Cluster expansion of a lattice gas on the edge-decorated honeycomb lattice: how to share the energy among clusters

The infinite edge-decorated honeycomb lattice has sites (2,0), (0,2) of type A and (3,0), (1,1), (0,3) of type B, repeated with periods (2,2) and (−2,4), with metric R² = x² + xy + y². Each site has an occupation n = 0 or 1, and H = Σ V nᵢnⱼ + Σ W nᵢnⱼnₖ − Σ μ nᵢ, counting each pair once, with couplings labelled by symmetry class. W acts on every image of the triangle (2,0), (3,0), (1,1) (6/5 per site).

class | R² | example | pairs per site
1 | 1 | (2,0) to (1,1), A–B | 6/5

Bound the ground-state energy per site, E₀, for (V₁, W, μ) = (6, 1, 12) and (−12, 5, 1).

With spatial averages θ = ⟨n⟩, P = ⟨nᵢnⱼ⟩ and T = ⟨nᵢnⱼnₖ⟩, the energy per site is E = (6/5)V₁P₁ + (6/5)WT − (2/5)μθ_A − (3/5)μθ_B. If a cluster's energy ε averages to E over its symmetry images, then E₀ ≥ min ε. Equal shares divide each coefficient by the number of such terms in the cluster. Optimized shares, from a linear program, move weight between terms that are congruent under the lattice's symmetries. Consistent marginals also allow differences of congruent products that are not in H, which average to zero too. Every bound is checked exactly on all states. The clusters need not be nested, and a site's letter also stands for its value.

sites | cluster | terms in θ_A, θ_B, P₁, T | states up to symmetry
4 | a (2,−1), b (2,0), c (3,0), d (1,1) | 1, 3, 3, 3 | 8
5 | a (2,−1), b (2,0), c (3,0), d (1,1), e (0,2) | 2, 3, 4, 3 | 24
7 | a (2,−1), b (2,0), c (3,0), d (1,1), e (−1,2), f (0,2), g (0,3) | 2, 5, 6, 6 | 48
8 | a (2,−1), b (2,0), c (3,0), d (4,0), e (1,1), f (4,1), g (0,2), k (0,3) | 3, 5, 7, 5 | 144
12 | a (2,0), b (3,0), c (4,0), d (1,1), e (4,1), f (0,2), g (4,2), k (0,3), l (3,3), m (0,4), o (1,4), p (2,4) | 6, 6, 12, 6 | 414

The 4-site cluster can be checked by hand. The table below lists its states up to symmetry, with their sums of the terms in θ_A, θ_B, P₁, T, and their energies.
For (6, 1, 12), equal shares for (θ_A, θ_B, P₁, T) are (−24/5, −12/5, 12/5, 2/5), which gives ε₁ ≥ −36/5.
For (−12, 5, 1), equal shares are (−2/5, −1/5, −24/5, 2), which gives ε₂ ≥ −47/5.

abcd | sums of its terms | 5ε₁ | 5ε₂
0000 | 0, 0, 0, 0 | 0 | 0
0001 | 0, 1, 0, 0 | −12 | −1
0011 | 0, 2, 0, 0 | −24 | −2
0100 | 1, 0, 0, 0 | −24 | −2
0101 | 1, 1, 1, 0 | −24 | −27
0111 | 1, 2, 2, 1 | −22 | −42
1011 | 0, 3, 0, 0 | −36 | −3
1111 | 1, 3, 3, 3 | −18 | −47

For (6, 1, 12), take vacancies on type A and particles on type B. Its moments (θ_A, θ_B, P₁, T) are (0, 1, 0, 0), so E₀ ≤ −36/5. The table gives a lowest state of each cluster under equal shares, and its lower bounds. Gaps, in brackets, are relative to the ordering energy (a uniformly random configuration’s energy minus this one’s), −81/20 + 36/5 = 63/20. Consistent marginals gain nothing over optimized shares on these clusters. An entry “same” repeats the bound to its left.

sites | lowest state | equal | optimized
4 | 1011 | −36/5 | same
5 | 10111 | −39/5 (19%) | −36/5
7 | 1011101 | −36/5 | same
8 | 10101101 | −36/5 | same
12 | 010110011010 | −36/5 | same

So E₀ = −36/5. On 5 sites equal shares pick 10111, which, averaged over the cluster's symmetries, gives ⟨b⟩ = 0 but ⟨e⟩ = 1, although these are congruent.

For (−12, 5, 1), take the full lattice. Its moments are (1, 1, 1, 1), so E₀ ≤ −47/5. Gaps, in brackets, are relative to the ordering energy, −67/20 + 47/5 = 121/20. Consistent marginals gain nothing over optimized shares on these clusters.

sites | lowest state | equal | optimized
4 | 1111 | −47/5 | same
5 | 01111 | −48/5 (3.3%) | −47/5
7 | 1111111 | −47/5 | same
8 | 01111111 | −1684/175 (3.7%) | −47/5
12 | 111111111111 | −47/5 | same

So E₀ = −47/5. On 5 sites equal shares pick 01111, which gives ⟨abc⟩ = 0 but ⟨abd⟩ = 1/2.

The linear programs for the two largest clusters took 0.05 s on 8 sites and 0.09 s on 12 sites.